The anatomy of a DQG certificate for hydrazine (H₂NNH₂), (10e, 10o)

The model geometry is C2, with these bond lengths in Å: N1–N2 1.40; N1–H1, N2–H3 1.02; N1–H2, N2–H4 1.01. Angles: H1–N1–N2 114°, H2–N1–N2 110°. Dihedrals: H1–N1–N2–H3 −32°, H2–N1–N2–H3 91°. H is the Coulomb Hamiltonian of 10 electrons in the 10 natural orbitals of a ¹A CASSCF/cc-pVDZ solution, with 4 inner orbitals (2 a, 2 b) kept full. This finite model is defined by its integrals in double precision, and its lower bounds say nothing about the continuum.

Orbitals (C2 labels; main atomic weights):
1 (a): σ(N–N, N–H); N 2p 55%, H1/H3 1s 21%
2 (b): mixed; N 2p 56%, H2/H4 1s 30%
3 (a): σ(N1–H2, N2–H4); N 2p 57%, H2/H4 1s 32%
4 (b): mixed; N 2p 54%, H1/H3 1s 39%
5 (a): σ(N1–N2); N 2p 88%
6 (b): σ*(N1–N2); N 2p 49%, N 2s 34%
7 (a): σ*(N1–H2, N2–H4); H2/H4 1s 37%, N 2p 20%, N 2s 18%, non-valence 13%
8 (b): σ*(N1–H1, N2–H3); N 2p 45%, H1/H3 1s 45%
9 (a): σ*(N–H); H1/H3 1s 43%, N 2p 33%
10 (b): σ*(N1–H2, N2–H4); H2/H4 1s 51%, N 2p 33%, non-valence 11%

The determinant Φ with occupations |2222200000⟩ lies at −111.1841 hartree. E is H's lowest singlet eigenvalue, in millihartree (mEh) from there, and −E will be called the correlation energy. Which spin and symmetry blocks of the D, Q and G conditions carry the lower bound, and which squares hold its slack?

Energy bounds are rounded outwards (lower ones down, upper ones up). The gaps and percentages that follow come from the printed numbers, except the channels' shares in Φ and Ψ, which are rounded to add up to 100%.

⟨H⟩ is linear in the one- and two-electron density matrices (the moments), so its minimum under conditions that every state obeys is a lower bound, here certified in interval arithmetic. The minimizing moments are called the optimum. With annihilators a, occupations n = a†a and their total N, ⟨B†B⟩ ≥ 0 for any linear combination B of monomials aa (D), a†a† (Q) or a†a (G). The moments are spin-invariant, and obey the sum rules ⟨X(N − 10)⟩ = ⟨XS_z⟩ = 0 for X = 1 or a†a. So the 10 electrons form 15 singlet and 30 triplet pairs, as do the 10 holes. The singlet operators are P(p,q) = (a_p↑a_q↓ + a_q↑a_p↓)/√2, P(p,p) = a_p↑a_p↓ and C(p,q) = (a†_p↑a_q↑ + a†_p↓a_q↓)/√2, and the triplets are represented by R(p,q) = a_p↑a_q↑ and M(p,q) = a†_p↑a_q↓. Each condition thus splits into a singlet and a triplet channel, which are matrices with a row for each operator.

Full CI (9,752 ¹A functions) gives a state Ψ with the leading weights |2222200000⟩ 0.945, |2222020000⟩ 0.0044, |2112201001⟩ 0.0030, |2211200110⟩ 0.0026, |1221200110⟩ 0.0020, |2220200200⟩ 0.0016 and occupations 1.981, 1.980, 1.977, 1.977, 1.973, 0.028, 0.022, 0.021, 0.021, 0.020. Ψ proves E ≤ −127.40 and is numerically exact, so a lower bound's gap to that is its own slack. DQG gives E ≥ −138.37 in 3.4 s, a gap of 10.97 mEh, or 8.6% of the correlation energy.

The multipliers found write H − L = Σ w B†B, with L the bound and w ≥ 0 in mEh, up to the sum rules and the spin average. So in Φ the squares add up to −L = 138.37 mEh. These are the largest, with the leading terms of each normalized B (all such details are uncertified).
block | terms of B that annihilate Φ | its other terms | w | ⟨B†B⟩ in Φ | product
G singlet A | 0.43 C(4,8) + 0.41 C(2,10) + 0.38 C(3,9) + … | 0.14 C(5,5) + 0.08 C(8,4) − 0.08 C(4,4) + 0.07 C(9,3) + 0.07 C(10,2) + … | 1339 | 0.026 | 34.8
G singlet B | 0.37 C(5,6) − 0.28 C(7,10) − 0.26 C(9,8) + … | 0.06 C(6,5) − 0.04 C(7,2) − 0.04 C(9,4) + 0.04 C(6,1) + 0.03 C(10,5) + … | 2380 | 0.014 | 33.3
G singlet B | 0.43 C(2,7) + 0.37 C(3,10) + 0.32 C(4,9) + … | −0.06 C(6,5) + 0.05 C(7,2) + 0.05 C(9,4) + 0.04 C(10,3) − 0.04 C(10,5) + … | 967 | 0.016 | 15.5
G triplet B | 0.46 M(5,6) − 0.34 M(2,7) + 0.31 M(1,6) + … | −0.07 M(6,5) + 0.05 M(9,4) − 0.04 M(6,1) + 0.04 M(7,2) − 0.04 M(10,5) + … | 705 | 0.015 | 10.6
That is 68% of the sum.

In Ψ they add up to the gap, and the bound would be exact if every B annihilated Ψ. These are the largest there.
block | terms of B that annihilate Φ | its other terms | w | ⟨B†B⟩ in Ψ | product
G singlet B | 0.45 C(2,5) − 0.34 C(9,10) − 0.33 C(8,7) + … | none above 0.01 | 243 | 0.0024 | 0.583
G singlet B | 0.41 C(6,7) + 0.33 C(2,5) − 0.32 C(4,5) + … | 0.01 C(6,5) − 0.01 C(7,2) + … | 162 | 0.0032 | 0.518
G singlet B | 0.37 C(5,6) − 0.28 C(7,10) − 0.26 C(9,8) + … | 0.06 C(6,5) − 0.04 C(7,2) − 0.04 C(9,4) + 0.04 C(6,1) + 0.03 C(10,5) + … | 2380 | 0.00021 | 0.500
G singlet A | 0.45 C(1,5) + 0.39 C(6,6) + 0.36 C(6,10) + … | 0.44 C(5,5) − 0.14 C(3,3) − 0.13 C(2,2) − 0.13 C(4,4) + … | 628 | 0.00073 | 0.458
That is 19% of the sum.

Each channel's share of those two sums, over all its squares before rounding, and the bound without it:
channel | rows | in Φ | in Ψ | E ≥ without it | factor on the gap
D singlet | 55 | 6% | 5% | −142.97 | ×1.42
D triplet | 45 | < 1% | 2% | −138.40 | ×1.00
Q singlet | 55 | 6% | 7% | −142.83 | ×1.41
Q triplet | 45 | < 1% | 4% | −138.56 | ×1.02
G singlet | 100 | 68% | 62% | −1423 | ×118
G triplet | 100 | 20% | 20% | −159.3 | ×2.91

Without the G singlet, the optimum violates G, for example on orbitals 7, 10 [σ*(N1–H2, N2–H4)]. Take B₁ = a†₁₀↓a₇↓ and B₂ = a†₇↑a₁₀↑.
rounded mean of | Ψ | optimum
B₁†B₁ = n₇↓(1−n₁₀↓) = n₇↓ − n₇↓n₁₀↓ | 0.011 | 0.071
B₂†B₂ = (1−n₇↑)n₁₀↑ = n₁₀↑ − n₇↑n₁₀↑ | 0.010 | 0.062
B₁†B₂ = a†₇↓a₁₀↓a†₇↑a₁₀↑ = a†₇↑a†₇↓a₁₀↓a₁₀↑ | 0.003 | −0.213
In the last column the cross term's size exceeds the Cauchy–Schwarz limit √(0.071×0.062) = 0.066. For B = B₁ + B₂, ⟨B†B⟩ = 0.071 + 0.062 − 2×0.213 = −0.293, against 0.027 in Ψ.

Without the G triplet, the optimum violates G, for example on orbitals 8 [σ*(N1–H1, N2–H3)] and 9 [σ*(N–H)]. Take B₁ = a†₈↑a₉↓ and B₂ = a†₉↑a₈↓.
rounded mean of | Ψ | optimum
B₁†B₁ = (1−n₈↑)n₉↓ = n₉↓ − n₈↑n₉↓ | 0.0076 | 0.0020
B₂†B₂ = n₈↓(1−n₉↑) = n₈↓ − n₈↓n₉↑ | 0.0077 | 0.0020
B₁†B₂ = a†₉↓a₈↑a†₉↑a₈↓ = −a†₉↑a†₉↓a₈↓a₈↑ | −0.0029 | −0.0060
In the last column the cross term's size exceeds the Cauchy–Schwarz limit √(0.0020×0.0020) = 0.0020. For B = B₁ + B₂, ⟨B†B⟩ = 0.0020 + 0.0020 − 2×0.0060 = −0.0080, against 0.0095 in Ψ.

Without the D singlet, the optimum violates D, for example on orbitals 5 [σ(N1–N2)], 6 [σ*(N1–N2)] and 10 [σ*(N1–H2, N2–H4)]. Take B₁ = a₅↓a₅↑, B₂ = a₆↓a₆↑ and B₃ = a₁₀↓a₁₀↑.
rounded mean of | Ψ | optimum
B₁†B₁ = n₅↑n₅↓ | 0.9808 | 0.9823
B₂†B₂ = n₆↑n₆↓ | 0.0078 | 0.0076
B₃†B₃ = n₁₀↑n₁₀↓ | 0.0034 | 0.0045
B₁†B₂ = a†₅↑a†₅↓a₆↓a₆↑ | −0.0674 | −0.0757
B₁†B₃ = a†₅↑a†₅↓a₁₀↓a₁₀↑ | −0.0176 | −0.0350
B₂†B₃ = a†₆↑a†₆↓a₁₀↓a₁₀↑ | 0.0016 | −0.0040
For B = B₁ + 7B₂ + 6B₃, the last column gives ⟨B†B⟩ = 0.9823 + 49×0.0076 + 36×0.0045 − 14×0.0757 − 12×0.0350 − 84×0.0040 = −0.2991, against 0.4650 in Ψ.

Without the Q singlet, the optimum violates Q, for example on orbitals 1 [σ(N–N, N–H)], 5 [σ(N1–N2)] and 6 [σ*(N1–N2)]. Take B₁ = a†₆↑a†₆↓, B₂ = a†₅↑a†₅↓ and B₃ = a†₁↑a†₁↓.
rounded mean of | Ψ | optimum
B₁†B₁ = (1−n₆↑)(1−n₆↓) = 1 − n₆↑ − n₆↓ + n₆↑n₆↓ | 0.979 | 0.982
B₂†B₂ = (1−n₅↑)(1−n₅↓) = 1 − n₅↑ − n₅↓ + n₅↑n₅↓ | 0.008 | 0.008
B₃†B₃ = (1−n₁↑)(1−n₁↓) = 1 − n₁↑ − n₁↓ + n₁↑n₁↓ | 0.003 | 0.002
B₁†B₂ = a₆↓a₆↑a†₅↑a†₅↓ = a†₅↑a†₅↓a₆↓a₆↑ | −0.067 | −0.073
B₁†B₃ = a₆↓a₆↑a†₁↑a†₁↓ = a†₁↑a†₁↓a₆↓a₆↑ | −0.026 | −0.046
B₂†B₃ = a₅↓a₅↑a†₁↑a†₁↓ = a†₁↑a†₁↓a₅↓a₅↑ | 0.002 | −0.005
For B = B₁ + 5B₂ + 6B₃, the last column gives ⟨B†B⟩ = 0.982 + 25×0.008 + 36×0.002 − 10×0.073 − 12×0.046 − 60×0.005 = −0.328, against 0.425 in Ψ.

Dropping a single symmetry block of G gives these lower bounds, and factors on the gap.
symmetry | rows | singlet | triplet
A | 50 | −392 (×24.1) | −146.12 (×1.71)
B | 50 | −1372 (×113) | −156.9 (×2.69)